Local energies for Rydberg atoms with blockade on a graph of six sites and ten bonds

The bonds ⟨ij⟩ are 1–2, 1–3, 1–4, 2–5, 2–6, 3–4, 3–5, 3–6, 4–5, 4–6. Each atom is 0 or 1 (excited, at energy δ), and bonded atoms are never both excited. Each allowed flip has amplitude −g. Enclose the lowest eigenvalue E₀ for
  (a) g = 2; δ = −1
  (b) g = 1; δ = −4 on site 2 and 0 elsewhere
  (c) g = 2; δ = 1

Bounds are rounded outwards (lower ones down, upper ones up). Percentages come from the rounded numbers as printed.

(a) No off-diagonal element is positive, so by Perron–Frobenius some ground state is nonnegative and has every symmetry. Up to the site permutations (1 5 6), (1 5) and (3 4), the amplitudes (with their weights) are ψ₁ on 000000 (1), ψ₂ on 100000 (3), ψ₃ on 010000 (1), ψ₄ on 001000 (2), ψ₅ on 100010 (3), ψ₆ on 011000 (2), ψ₇ on 100011 (1). The weight w counts the configurations that share an amplitude. H is symmetric for the squared norm Σ wψ², and ⟨H⟩ = Σ wψ(Hψ)/Σ wψ². On the amplitudes, H acts as
  (Hψ)₁ = −6ψ₂ − 2ψ₃ − 4ψ₄
  (Hψ)₂ = −2ψ₁ − ψ₂ − 4ψ₅
  (Hψ)₃ = −2ψ₁ − ψ₃ − 4ψ₆
  (Hψ)₄ = −2ψ₁ − ψ₄ − 2ψ₆
  (Hψ)₅ = −4ψ₂ − 2ψ₅ − 2ψ₇
  (Hψ)₆ = −2ψ₃ − 2ψ₄ − 2ψ₆
  (Hψ)₇ = −6ψ₅ − 3ψ₇
The row sums are −12, −7, −7, −5, −8, −6, −9, so E₀ ≥ −12 (Gershgorin).

For any positive ψ, the lowest level is a weighted average of the entry-by-entry ratios Hψ/ψ, as the overlap of ψ with that nonnegative ground state shows. So the least ratio is a lower bound (Barta), while ⟨H⟩ is an upper bound. ψ = (6, 5, 3, 3, 5, 2, 6) gives Hψ = (−48, −37, −23, −19, −42, −16, −48), with ratios of about −8, −7.4, −7.67, −6.33, −8.4, −8, −8. The least gives E₀ ≥ −42/5 = −8.4, and ⟨H⟩ = (−288 − 555 − 69 − 114 − 630 − 64 − 288)/(36 + 75 + 9 + 18 + 75 + 8 + 36) = −2008/257 ≤ −7.8132.

ψ = (7, 6, 4, 3, 7, 3, 9) gives Hψ = (−56, −48, −30, −23, −56, −20, −69), with ratios of about −8, −8, −7.5, −7.67, −8, −6.67, −7.67. The least gives E₀ ≥ −8, and ⟨H⟩ = (−392 − 864 − 120 − 138 − 1176 − 120 − 621)/(49 + 108 + 16 + 18 + 147 + 18 + 81) = −3431/437 ≤ −7.8512.

ψ = (52, 47, 24, 20, 55, 15, 68) gives Hψ = (−410, −371, −188, −154, −434, −118, −534), with ratios of about −7.88, −7.89, −7.83, −7.7, −7.89, −7.87, −7.85. The least gives E₀ ≥ −371/47 ≥ −7.8937, and ⟨H⟩ = (−21320 − 52311 − 4512 − 6160 − 71610 − 3540 − 36312)/(2704 + 6627 + 576 + 800 + 9075 + 450 + 4624) ≤ −7.8759.

Hence −7.8937 ≤ E₀ ≤ −7.8759, a gap of 0.37% of the trial energy's depth below the best unsymmetrized configuration (at −3). Numerically (uncertified) E₀ ≈ −7.8762, so the lower bound has 98% of the slack.

(b) Now
  (Hψ)₁ = −3ψ₂ − ψ₃ − 2ψ₄
  (Hψ)₂ = −ψ₁ − 2ψ₅
  (Hψ)₃ = −ψ₁ − 4ψ₃ − 2ψ₆
  (Hψ)₄ = −ψ₁ − ψ₆
  (Hψ)₅ = −2ψ₂ − ψ₇
  (Hψ)₆ = −ψ₃ − ψ₄ − 4ψ₆
  (Hψ)₇ = −3ψ₅
The row sums are −6, −3, −7, −2, −3, −6, −3, so E₀ ≥ −7.

ψ = (2, 1, 3, 1, 1, 2, 1) gives Hψ = (−8, −4, −18, −4, −3, −12, −3), with ratios −4, −4, −6, −4, −3, −6, −3. The least gives E₀ ≥ −6, and ⟨H⟩ = (−16 − 12 − 54 − 8 − 9 − 48 − 3)/(4 + 3 + 9 + 2 + 3 + 8 + 1) = −5.

ψ = (3, 1, 10, 2, 1, 7, 1) gives Hψ = (−17, −5, −57, −10, −3, −40, −3), with ratios of about −5.67, −5, −5.7, −5, −3, −5.71, −3. The least gives E₀ ≥ −40/7 ≥ −5.7143, and ⟨H⟩ = (−51 − 15 − 570 − 40 − 9 − 560 − 3)/(9 + 3 + 100 + 8 + 3 + 98 + 1) = −208/37 ≤ −5.6216.

ψ = (24, 6, 87, 15, 3, 61, 2) gives Hψ = (−135, −30, −494, −85, −14, −346, −9), with ratios of about −5.625, −5, −5.68, −5.67, −4.67, −5.67, −4.5. The least gives E₀ ≥ −494/87 ≥ −5.6782, and ⟨H⟩ = (−3240 − 540 − 42978 − 2550 − 126 − 42212 − 18)/(576 + 108 + 7569 + 450 + 27 + 7442 + 4) = −17/3 ≤ −5.6666.

Hence −5.6782 ≤ E₀ ≤ −5.6666, a gap of 0.70% of the trial energy's depth below the best unsymmetrized configuration (at −4). Numerically E₀ ≈ −5.6685, so the lower bound has 84% of the slack.

(c) Now
  (Hψ)₁ = −6ψ₂ − 2ψ₃ − 4ψ₄
  (Hψ)₂ = −2ψ₁ + ψ₂ − 4ψ₅
  (Hψ)₃ = −2ψ₁ + ψ₃ − 4ψ₆
  (Hψ)₄ = −2ψ₁ + ψ₄ − 2ψ₆
  (Hψ)₅ = −4ψ₂ + 2ψ₅ − 2ψ₇
  (Hψ)₆ = −2ψ₃ − 2ψ₄ + 2ψ₆
  (Hψ)₇ = −6ψ₅ + 3ψ₇
The row sums are −12, −5, −5, −3, −4, −2, −3, so E₀ ≥ −12.

ψ = (5, 3, 2, 2, 2, 1, 2) gives Hψ = (−30, −15, −12, −10, −12, −6, −6), with ratios −6, −5, −6, −5, −6, −6, −3. The least gives E₀ ≥ −6, and ⟨H⟩ = (−150 − 135 − 24 − 40 − 72 − 12 − 12)/(25 + 27 + 4 + 8 + 12 + 2 + 4) = −445/82 ≤ −5.4268.

ψ = (12, 6, 6, 5, 4, 3, 3) gives Hψ = (−68, −34, −30, −25, −22, −16, −15), with ratios of about −5.67, −5.67, −5, −5, −5.5, −5.33, −5. The least gives E₀ ≥ −17/3 ≥ −5.6667, and ⟨H⟩ = (−816 − 612 − 180 − 250 − 264 − 96 − 45)/(144 + 108 + 36 + 50 + 48 + 18 + 9) = −2263/413 ≤ −5.4794.

ψ = (85, 44, 38, 32, 29, 19, 21) gives Hψ = (−468, −242, −208, −176, −160, −102, −111), with ratios of about −5.51, −5.5, −5.47, −5.5, −5.52, −5.37, −5.29. The least gives E₀ ≥ −160/29 ≥ −5.5173, and ⟨H⟩ = (−39780 − 31944 − 7904 − 11264 − 13920 − 3876 − 2331)/(7225 + 5808 + 1444 + 2048 + 2523 + 722 + 441) ≤ −5.4929.

Hence −5.5173 ≤ E₀ ≤ −5.4929, a gap of 0.44% of the trial energy's depth below the best unsymmetrized configuration (at 0). Numerically E₀ ≈ −5.4932, so the lower bound has 99% of the slack.